Sum-rule bounds on the frontier π polarizability of trans-crotonaldehyde

trans-Crotonaldehyde, C₄H₆O, has the SMILES C/C=C/C=O, whose order numbers its heavy atoms. Its heavy atoms are held planar, with these (x, y, z) in Å and their images under x → −x: C1 (0, −0.27, 1.75), C2 (0, 0.33, 0.38), C3 (0, −0.36, −0.78), C4 (0, 0.34, −2.07), O5 (0, −0.22, −3.16), H on C1 (−0.88, 0.06, 2.32), H on C1 (0, −1.36, 1.72). The other hydrogens lie on the outer bisectors, with C–H = 1.09 Å. π means odd in x. Ĥ is the Coulomb Hamiltonian of 6 π electrons (32 more are frozen) in 6 orbitals: π₁² π₂² π₃² of Hartree–Fock (RHF) in cc-pVDZ, and the 3 virtual π combinations closest to the STO-3G space. Its rounded integrals define a finite-basis problem, not the continuum one. Energies are in Eh, with totals counted from E(RHF) = −229.820 Eh. The Fock levels are π₁ −0.588 (48% on C1), π₂ −0.523 (51% on O5), π₃ −0.376 (43% on C3), π₄ 0.174 (36% on C2), π₅ 0.354 (34% each on C3 and C4) and π₆ 0.627 (48% each on C1 and H). Percentages are uncertified weights of orbitals on atoms (all H together) and, below, of vectors in excitations i → a of the RHF determinant (only the largest are listed).

ψ is the lowest of 175 ¹A′ states (in Cs). An excited state n, at ω above it, has strength s = |⟨n|Z|ψ⟩|², where Z sums the electrons' coordinates. Bound α_zz = 2Σs/ω, and likewise α_yy, in atomic units, from the sums m_k = Σsωᵏ, which are expectation values in ψ, and a sharp floor under ω. Bounds are rounded outwards. Widths are taken from the printed bounds; other table entries, intermediate steps and diagnostics use unrounded values.

Z takes ψ into 174 excited ¹A′ states, as 71% π₃ → π₄, 7.3% π₁ → π₆ and 4.2% π₂ → π₄. The lowest (21% π₂ → π₄) has ω ≥ Δ = 0.366. Both ψ and Δ come from an untimed diagonalization, and are then verified. The sums are m₀ = 5.05361, m₁ = 2.31171, m₂ = 1.18735 and m₃ = 0.708617. Putting every ω at Δ gives Unsöld's α_zz ≤ 2m₀/Δ = 10.107/0.366 ≈ 27.7. The mean is a₁ = m₁/m₀ = 0.45744, so by convexity α_zz ≥ 10.107/0.45744 ≈ 22.0. With the variance b₁² = m₂/m₀ − a₁² ≈ 0.02570, the worst case is a 2×2 matrix with elements a₁, b₁ and a* that has one level at Δ. That needs a* = 0.366 + 0.02570/(0.45744 − 0.366) ≈ 0.6471, so α_zz ≤ 10.107/(0.45744 − 0.02570/0.6471) ≈ 24.2. From m₃ the true element is a₂ ≈ 0.8167, and 10.107/(0.45744 − 0.02570/0.8167) ≈ 23.72 is a lower bound again. In general the sums through m_2k fix k Lanczos steps, and α_zz = 2m₀/(a₁ − b₁²/(a₂ − b₂²/…)). As the derivatives of 1/ω alternate in sign, this is too low when cut off after a_k (Gauss), and too high when closed by the a* that puts a pole at Δ (Radau):
k | a_k | b_k | a* | α_zz ≥ | ≤ | width/middle
1 | 0.4574 | 0.1603 | 0.6471 | 22.0 | 24.2 | 9.5%
2 | 0.8167 | 0.1862 | 0.5705 | 23.72 | 23.87 | 0.63%
3 | 1.152 | 0.4643 | 0.7366 | 23.794 | 23.820 | 0.11%
4 | 1.217 | 0.3340 | 0.5981 | 23.8076 | 23.8105 | 0.012%

The 4 steps take 0.7 ms. At k = 2, Gauss puts the rounded strengths 4.412 at 0.396 and 0.642 at 0.878, and Radau 3.168 at 0.366, 1.496 at 0.521 and 0.389 at 0.958. The uncertified spectrum's main lines are 0.403 at 0.366 (21% π₂ → π₄), 3.66 at 0.388 (73% π₃ → π₄) and 0.350 at 0.591 (37% π₂ → π₅). Radau's pole at Δ gives 73% of its bound, but the real level only 9.3% of α_zz. The upper side has 43% of the unrounded slack. The oscillator strengths sum to 2m₁ = 4.62, against 6 active electrons.

Y takes ψ into 174 excited ¹A′ states, as 28% π₂ → π₅, 24% π₁ → π₆ and 18% π₃ → π₄. The lowest (21% π₂ → π₄) has ω ≥ Δ = 0.366. Here m₀ = 1.212, so α_yy ≤ 2.424/0.366 ≈ 6.63, and then:
k | a_k | b_k | a* | α_yy ≥ | ≤ | width/middle
1 | 0.6349 | 0.2048 | 0.5220 | 3.81 | 4.38 | 14%
2 | 0.7460 | 0.2255 | 0.5931 | 4.189 | 4.244 | 1.3%
3 | 0.9932 | 0.5339 | 1.079 | 4.220 | 4.233 | 0.31%

By each table's last row, the difference α_zz − α_yy lies in [19.5746, 19.5905], and its sign is settled at k = 1. At a frequency ν < 0.366, 2/ω becomes 1/(ω − ν) + 1/(ω + ν). At k = 4, the ν² coefficient of α_zz lies in [147.35, 147.67], and α_zz(ν) in:
ν | k = 1 | k = 2 | k = 4
0.11 | [23.4, 26.4] | [25.60, 25.87] | [25.7440, 25.7525]
0.22 | [28.7, 36.4] | [33.7, 35.0] | [34.271, 34.357]
0.33 | [46.0, 115.6] | [74.3, 103.1] | [81.7, 88.4]

Changing C4–O5 from 1.23 Å (moving its two sides rigidly), with new orbitals:
C4–O5 | Δ | m₀ | a₁ | b₁ | α_zz at k = 1 | at k = 4
1.10 Å | 0.408 | 4.694 | 0.4964 | 0.160 | [18.9, 20.5] | [20.2860, 20.2878]
1.40 Å | 0.296 | 5.615 | 0.4066 | 0.171 | [27.6, 31.7] | [30.5389, 30.5476]
1.50 Å | 0.266 | 6.038 | 0.3752 | 0.180 | [32.1, 38.1] | [36.634, 36.660]

So α_zz rises at each step from 1.10 Å to 1.50 Å.